Seven quantum particles joined as a network of 8 bonds: bounds from springs

Seven distinguishable particles of mass 1, except that number 7 has mass 2, move in the three-dimensional continuum at zero total momentum. They are bonded along 14, 15, 24, 25, 34, 35, 47, 56, and H = Σpᵢ²/2mᵢ + Σ_bonds v(r), with ħ = 1. Bound the ground-state energy E for v = −1/r and v = r.

Bounds are rounded outwards (lower ones down, upper ones up), and the constants in their formulas in the safe direction. Percentages come from the printed numbers.

If the kinetic energy is at least Σap², with each p conjugate to its bond, then E is at least the sum of the lowest levels e(a) of ap² + v. The naive split divides each particle's 1/2m equally among its bonds. Any springs kr²/2 on the bonds give a split that wastes nothing: if their ground state has ⟨r²⟩ = (3/2)D on a bond, then a = kD²/2 and p = Σₗ⟨rₗ·r⟩pₗ/⟨r²⟩ (optimized Hall–Post). In the tables D, a and e are rounded down in turn, and sums count each bond of a row. For k = 1 the normal modes' z = ω² solve (z − 2)²(2z⁴ − 23z³ + 80z² − 84z + 24) = 0, and are 0.466, 1.06, 2, 2, 4.22, 5.75, so Σω = ΣD ≈ 8.99.
bonds | naive a | D | a
14, 24, 34 | 1/4 + 1/8 = 3/8 | 1.101076 | 0.606184
15, 25, 35 | 1/4 + 1/8 = 3/8 | 1.105609 | 0.611185
47 | 1/8 + 1/4 = 3/8 | 1.070340 | 0.572813
56 | 1/8 + 1/2 = 5/8 | 1.303450 | 0.849490

For v = −1/r, scaling gives e(a) = −0.25/a. The best springs obey k ∝ 1/D^(3/2), solved by iteration (0.05 s) and rounded.
bond | naive e | e at k = 1 | tuned k | D | a | e
14 (×3) | −0.6667 | −0.4125 | 0.87 | 1.1823 | 0.6080 | −0.4112
15 (×3) | −0.6667 | −0.4091 | 0.84 | 1.2126 | 0.6175 | −0.4049
47 | −0.6667 | −0.4365 | 1 | 1.0795 | 0.5826 | −0.4292
56 | −0.4000 | −0.2943 | 0.39 | 2.0246 | 0.7993 | −0.3128
Summing over bonds gives E ≥ −5.0669 (naive), −3.1956 (k = 1) and −3.1903 (tuned k). Parabolas α + 0.0557 kr²/2 that touch v lie above it, so envelope theory gives Σα + (3/2)Σω ≤ −4.2535 + 12.0166 × √0.0557, and E ≤ −1.4174. A Gaussian with variances sD has ⟨H⟩ ≤ 3.0042/s − 5.7036/√s, so E ≤ −2.7071 at s = 1.11. Write it as exp(−ρ²/4s). Any function of this hyperradius ρ sees at most −0.66760∇² − 23.173/ρ in 18 dimensions, the operator that reproduces those terms, so E ≤ −2.7832.
Thus −3.1903 ≤ E ≤ −2.7832. Relative to the best upper bound, the three splits fall short by 82%, 15% and 15%, and the envelope misses by 49%. Tuning the springs closes 1% of the gap left at k = 1.

For v = r, scaling gives e(a) ≥ 2.3381 a^(1/3). The best springs obey k ∝ 1/√D, solved by iteration (0.06 s) and rounded.
bond | naive e | e at k = 1 | tuned k | D | a | e
14 (×3) | 1.686 | 1.97878 | 0.98 | 1.111896 | 0.605793 | 1.97835
15 (×3) | 1.686 | 1.98420 | 0.98 | 1.118482 | 0.612990 | 1.98615
47 | 1.686 | 1.94178 | 1 | 1.071663 | 0.574230 | 1.94338
56 | 1.999 | 2.21436 | 0.88 | 1.383834 | 0.842598 | 2.20836
Summing over bonds gives E ≥ 13.801 (naive), 16.04508 (k = 1) and 16.04524 (tuned k). Parabolas α + 0.729 kr²/2 that touch v lie above it, so envelope theory gives Σα + (3/2)Σω ≤ 5.665 + 13.271 × √0.729, and E ≤ 16.996. A Gaussian with variances sD has ⟨H⟩ ≤ 3.31754/s + 13.6402 √s, so E ≤ 16.092 at s = 0.619. Functions of its hyperradius see at most −0.737232∇² + 3.25997 ρ in 18 dimensions, so E ≤ 16.082.
Thus 16.04524 ≤ E ≤ 16.082. Relative to the best upper bound, the three splits fall short by 14%, 0.23% and 0.23%, and the envelope misses by 5.7%. Tuning the springs closes under 1% of the gap left at k = 1.